IMS localization for a quartic double well

(a) A particle on the line has H = −d²/dx² + V with V = x⁴/2 − 9x²/4 − x (ħ²/2m = 1). E₀ is its lowest energy. Bound E₀ from below by treating each well separately.
(b) As in (a), with V = x⁴/2 − 4x² − x.

Bounds are rounded outwards (lower ones down, upper ones up), and the cost α′² is rounded up. Gaps and percentages come from the rounded numbers as printed.

(a) Let J₊ = sin α and J₋ = cos α, where α rises linearly from 0 to π/2 across |x| < L. Then H = ΣJ(H − α′²)J. On each piece, −d²/dx² ≥ W′ − W² can use its own W; put U = V + W′ − W². With L = 1, the cost inside is α′² = π²/16 < 5/8.

Right piece. W = x²/2 − 1 gives U = x⁴/4 − 5x²/4 − 1. For x = 1 + t with t ≥ 0, U = t⁴/4 + t³ + t²/4 − 3t/2 − 2, and
  U + 41/16 = t⁴/4 + t³ + t²/4 − 3t/2 + 9/16 = (1/4)(t² + 2t − 3/2)² ≥ 0
For |x| ≤ 1,
  U + 2 = x⁴/4 − 5x²/4 + 1 = (1 − x²)(1 − x²/4) ≥ 0
The piece's bound is min(−41/16, −2 − 5/8) = −21/8.

Left piece. W = x²/2 + x/2 − 1/2 gives U = x⁴/4 − x³/2 − 2x² + x/2 + 1/4. For x = −1 − t with t ≥ 0, U = t⁴/4 + 3t³/2 + t² − 2t − 3/2, and
  U + 17/8 = t⁴/4 + 3t³/2 + t² − 2t + 5/8 = (t − 1/2)²(t²/4 + 7t/4 + 5/2) + 3t²/16 + t/16 ≥ 0
For |x| ≤ 1,
  U + 3/2 = x⁴/4 − x³/2 − 2x² + x/2 + 7/4 = (x + 1)(1 − x)[(x + 1)(3/4 − x/4) + 1] ≥ 0
The piece's bound is min(−17/8, −3/2 − 5/8) = −17/8. Hence E₀ ≥ −21/8 = −2.625.

Upper bound. The mean energy of any trial state is at least E₀. Take ψ = φ = e^(−(x − 4/3)²), so that ψ′/φ = 8/3 − 2x. Averaging over the normalized φ², x is Gaussian with mean 4/3 and variance 1/4, so ⟨x⟩ = 4/3, ⟨x²⟩ = 73/36 and ⟨x⁴⟩ = 7795/1296. Then
  kinetic = ⟨4x² − 32x/3 + 64/9⟩ = 73/9 − 128/9 + 64/9 = 1
  potential = ⟨x⁴/2 − 9x²/4 − x⟩ = 7795/2592 − 73/16 − 4/3 = −7487/2592
and E₀ ≤ 1 − 7487/2592 = −4895/2592 < −1.888.

So −2.625 ≤ E₀ ≤ −1.888, a gap of 35% of the zero-point energy (2.12). Numerically (uncertified) E₀ ≈ −1.9620. On the same scale the lower bound misses it by 31%, and the upper by 3.5%. One quadratic W for the whole line would reach about −2.476 (uncertified), so localizing gains nothing here.

(b) With L = 1, the cost inside is α′² = π²/16 < 5/8.

Right piece. W = 7x²/10 − 2x/15 − 73/30 gives U = x⁴/100 + 14x³/75 − 11x²/18 − 56x/225 − 5449/900. For x = 1 + t with t ≥ 0, U = t⁴/100 + 17t³/75 + 2t²/225 − 196t/225 − 3023/450, and
  U + 184/25 = (t − 1)²(t²/100 + 37t/150 + 203/900) + (4/15)(t − 5/4)² ≥ 0
For |x| ≤ 1,
  U + 168/25 = (1 − x)[(x + 1)(1 − x)(x/100 + 59/300) + (91x/225 + 7/15)] + 1/450 ≥ 0
The piece's bound is min(−184/25, −168/25 − 5/8) = −184/25.

Left piece. W = 0 gives U = x⁴/2 − 4x² − x. For x = −1 − t with t ≥ 0, U = t⁴/2 + 2t³ − t² − 5t − 5/2, and
  U + 49/8 = t⁴/2 + 2t³ − t² − 5t + 29/8 = (t − 1)²(t²/2 + 3t + 5/2) + 2(t − 3/4)² ≥ 0
For |x| ≤ 1,
  U + 9/2 = x⁴/2 − 4x² − x + 9/2 = (1 − x)[(x + 1)[(1/2)(x + 1)(1 − x) + 3] + 1] ≥ 0
The piece's bound is min(−49/8, −9/2 − 5/8) = −49/8. Hence E₀ ≥ −184/25 = −7.36.

Upper bound. Take ψ = φ = e^(−4(x − 23/12)²/3), so that ψ′/φ = 46/9 − 8x/3. Averaging over the normalized φ², x is Gaussian with mean 23/12 and variance 3/16, so ⟨x⟩ = 23/12, ⟨x²⟩ = 139/36 and ⟨x⁴⟩ = 183863/10368. Then
  kinetic = ⟨64x²/9 − 736x/27 + 2116/81⟩ = 2224/81 − 4232/81 + 2116/81 = 4/3
  potential = ⟨x⁴/2 − 4x² − x⟩ = 183863/20736 − 139/9 − 23/12 = −176137/20736
and E₀ ≤ 4/3 − 176137/20736 < −7.160.

So −7.360 ≤ E₀ ≤ −7.160, a gap of 7.1% of the zero-point energy (2.83). Numerically (uncertified) E₀ ≈ −7.1972. On the same scale the lower bound misses it by 5.8%, and the upper by 1.3%. One quadratic W for the whole line would reach about −7.969 (uncertified).